Weighted clusters for the spin-1/2 Heisenberg model on the trellis lattice, J = (−1, 0.6, 0.6)

Spins 1/2 sit on the infinite trellis lattice (3³.4²). Its 2D cell has two sites (A1, A2), and A1(1,0) is A1 shifted by (1,0) cells. Each cell's five bonds form three symmetry classes:
class 1, J₁ = −1: A1–A1(1,0), A2–A2(1,0) (making chains)
class 2, J₂ = 0.6: A1–A2, A1–A2(1,0) (making chains)
class 3, J₃ = 0.6: A1–A2(0,1) (making dimers)
H = Σ J Sᵢ·Sⱼ counts each bond once, with ħ = 1. Bound the ground-state energy per site, e.

Bounds are rounded outwards (lower ones down, upper ones up). Unless stated otherwise, gaps and percentages come from the printed numbers.

Let c₁, c₂, c₃ be the means of ⟨S·S⟩ over each class. Then e = −c₁ + 0.6 c₂ + 0.3 c₃. Adding angular momenta shows −c₁ ≥ −1/4 on a bond and 2c₂ + c₃ ≥ −5/4 on a three-arm star (A1, A2, A2(1,0), A2(0,1)). Multiplying by 1 and 0.3 and summing gives e ≥ −0.6250.

Any state bounds e from above. These repeat a unit along the given cell vectors, perhaps with commuting or disjoint gates on top, so that interval arithmetic can evaluate them on the infinite lattice.
optimized unit | repeated by | e ≤
two unentangled spins | (1,0) (0,1) | −0.475 + 10⁻⁶
two spins with 5 commuting gates exp(−iθSᶻSᶻ), one a bond, in local axes | (1,0) (0,1) | −0.5255
one 16-site cluster | (3,1) (2,−2) | −0.5197
one 16-site cluster joined by four 4-site gates | (3,1) (2,−2) | −0.5344

For Anderson's cluster bound, spread one cell's total couplings, −2 for c₁, 1.2 for c₂ and 0.6 for c₃, over the matching terms in a cluster, to make an operator W. Averaged over its symmetry copies, ⟨W⟩ = 2e in the ground state, so e ≥ λ/2 for its lowest eigenvalue λ. The weights can be tuned, and other terms added with weights that cancel over equivalent places, since neither changes that average. These are six of 50 clusters tried with tuned weights, each the best trade-off of bound and simplicity in its size range, except III, picked as a weaker contrast:
I, A1 with three of its five neighbours and two further sites: A1, A2(0,1), A2, A2(1,0), A2(−1,0), A2(2,0)
II, A1 with its five neighbours and two further sites: A1, A2(0,1), A2, A2(1,0), A1(1,0), A1(−1,0), A1(0,−1), A1(1,−1)
III, a class-3 bond with its eight neighbours: A1, A2(0,1), A1(1,0), A1(−1,0), A2(1,1), A2(−1,1), A2, A1(0,1), A2(1,0), A1(−1,1)
IV, A1 with its five neighbours and five further sites: A1, A2(0,1), A2, A2(1,0), A1(0,−1), A1(1,−1), A2(1,−1), A1(1,0), A1(−1,0), A1(2,0), A1(−2,0)
V, A1 with four of its five neighbours and eight further sites: A1, A2, A2(1,0), A1(1,0), A1(−1,0), A2(−1,0), A2(2,0), A1(2,0), A1(−2,0), A1(0,−1), A1(1,−1), A1(−1,−1), A1(2,−1)
VI, a triangle with six of its seven neighbours and five further sites: A1, A2, A2(1,0), A1(0,−1), A1(1,−1), A2(1,−1), A1(1,0), A1(−1,0), A2(−1,0), A2(2,0), A1(−1,−1), A1(2,−1), A1(2,0), A1(−2,0)

The table has certified lower bounds on e, with the number of free weights in brackets. The gap is from a row's best bound to the best trial state's energy, relative to that energy's magnitude, 0.5344.
cluster | sites | bonds by class | equal weights | tuned weights | added pair terms | added four-site terms | gap | seconds
I | 6 | 3+2+1 | −0.6072 | −0.6009 (1) | none free | none free | 12% | <0.1
II | 8 | 4+4+3 | −0.5941 | −0.5815 (4) | −0.5806 (7) | −0.5806 (25) | 8.6% | 0.3
III | 10 | 6+8+3 | −0.6058 | −0.5881 (3) | −0.5870 (4) | −0.5867 (14) | 9.8% | 0.3
IV | 11 | 6+6+3 | −0.5945 | −0.5750 (6) | −0.5684 (13) | −0.5680 (58) | 6.3% | 3
V | 13 | 10+8+4 | −0.5775 | −0.5643 (9) | −0.5591 (26) | not run | 4.6% | 2
VI | 14 | 10+10+4 | −0.5784 | −0.5638 (10) | −0.5591 (30) | not run | 4.6% | 6
On V, tuned weights close 31% of the gap from −0.5775 and added pair terms 12%. The 8 sites of II beat the 10 of III by 0.0061.

Number the sites of V from 1 to 13. Each row's terms share its weight evenly.
for | terms | equal weight | mean in a ground state of that W | tuned weight
c₁ | 1–4, 1–5 | −0.4 | 0.232 | 0.228
c₁ | 2–3 | −0.2 | 0.217 | −0.99
c₁ | 2–6, 3–7 | −0.4 | 0.216 | −1.51
c₁ | 4–8, 5–9 | −0.4 | 0.242 | 0.133
c₁ | 10–11 | −0.2 | 0.236 | 0.045
c₁ | 10–12, 11–13 | −0.4 | 0.235 | 0.094
c₂ | 1–2, 1–3 | 0.3 | −0.376 | 0.362
c₂ | 2–5, 3–4 | 0.3 | −0.381 | 0.394
c₂ | 4–7, 5–6 | 0.3 | −0.375 | 0.169
c₂ | 6–9, 7–8 | 0.3 | −0.433 | 0.275
c₃ | 2–10, 3–11 | 0.3 | −0.365 | 0.367
c₃ | 6–12, 7–13 | 0.3 | −0.384 | 0.233
Equal weights let c₂ be −0.433 on 6–9 but −0.375 on the equivalent 4–7. Tuning gives these two terms the weights 0.14 and 0.085, and both means become −0.379 in a mixture of the tuned W's lowest states. For total Sᶻ = 1/2, 3/2, 5/2, 7/2, 9/2, W's lowest levels are −1.1285, −1.1285, −1.1285, −0.9406, −0.7080, and no other sector goes below the least of them. With these rounded weights, interval Cholesky factorization proves W ≥ −1.1285, so e ≥ −0.5643.

That optimum still tells apart operators that the lattice makes equivalent. Added terms equalize the sets (a), (b) and (c) in turn, each the best of up to four tried, using seven of the 17 further free weights.
set | added terms | mean just before its turn | weight
(a) | S·S on 1–8, 1–9 | 0.218 | 0.1
(a) | S·S on 2–7, 3–6 | 0.206 | −0.23
(a) | S·S on 4–5 | 0.220 | 0.02
(a) | S·S on 10–13, 11–12 | 0.232 | 0.11
(b) | S·S on 2–11, 3–10 | −0.258 | −0.14
(b) | S·S on 2–12, 3–13 | −0.237 | 0.19
(b) | S·S on 6–10, 7–11 | −0.274 | −0.05
(c) | S·S on 1–6, 1–7 | −0.286 | −0.04
(c) | S·S on 2–4, 3–5 | −0.261 | −0.18
(c) | S·S on 2–9, 3–8 | −0.236 | 0.22
The twelve earlier weights are now 0.18, −1.84, −0.47, 0.12, −0.01, 0.02, 0.4, 0.62, 0.08, 0.1, 0.53, 0.07. With this rounding, W ≥ −1.1209, so e ≥ −0.5605, a gain of 0.0038. With unrounded weights, the three steps bring 34%, 20% and 46% of the gain. The table's −0.5591 comes from a separate certificate, with all 26 free weights tuned to seven decimals.

The best lower bound is the table's entry for V with added pair terms, whose certificate isn't printed. So −0.5591 ≤ e ≤ −0.5344, which is 0.0594 to 0.0841 below the unentangled state's −0.475. Quantum Monte Carlo on 960 sites at temperature 1/40 gives an uncertified −0.5412 ± 0.0001, 72% of the way from the lower bound to the upper.
uncertified mean | optimum of cluster V | best trial state | difference × coefficient in e
c₁ | 0.2329 | 0.2287 | 0.0042
c₂ | −0.3744 | −0.3565 | 0.0107
c₃ | −0.3386 | −0.3060 | 0.0098
The last column adds up to 0.0247, which is cluster V's gap.

Retuning cluster V, without added terms, at other values of J₂ gives these bounds, beside its uncertified means:
J₂ | e ≥ | c₁ | c₂ | c₃
0 | −0.3855 | 0.23 | 0.0001 | −0.52
0.2 | −0.4269 | 0.23 | −0.29 | −0.45
0.4 | −0.4913 | 0.23 | −0.35 | −0.39
0.8 | −0.6421 | 0.23 | −0.40 | −0.31
1 | −0.7231 | 0.23 | −0.41 | −0.29
1.4 | −0.8906 | 0.22 | −0.43 | −0.24
Used as a trial state at another J₂, the original ground state has energy e + (c₂)(J₂ − 0.6), which can't be below that row's bound. Since e ≤ −0.5344, J₂ = 1.4 gives c₂ ≥ (−0.8906 + 0.5344)/0.8 ≥ −0.446 and J₂ = 0.2 gives c₂ ≤ (−0.4269 + 0.5344)/(−0.4) ≤ −0.268.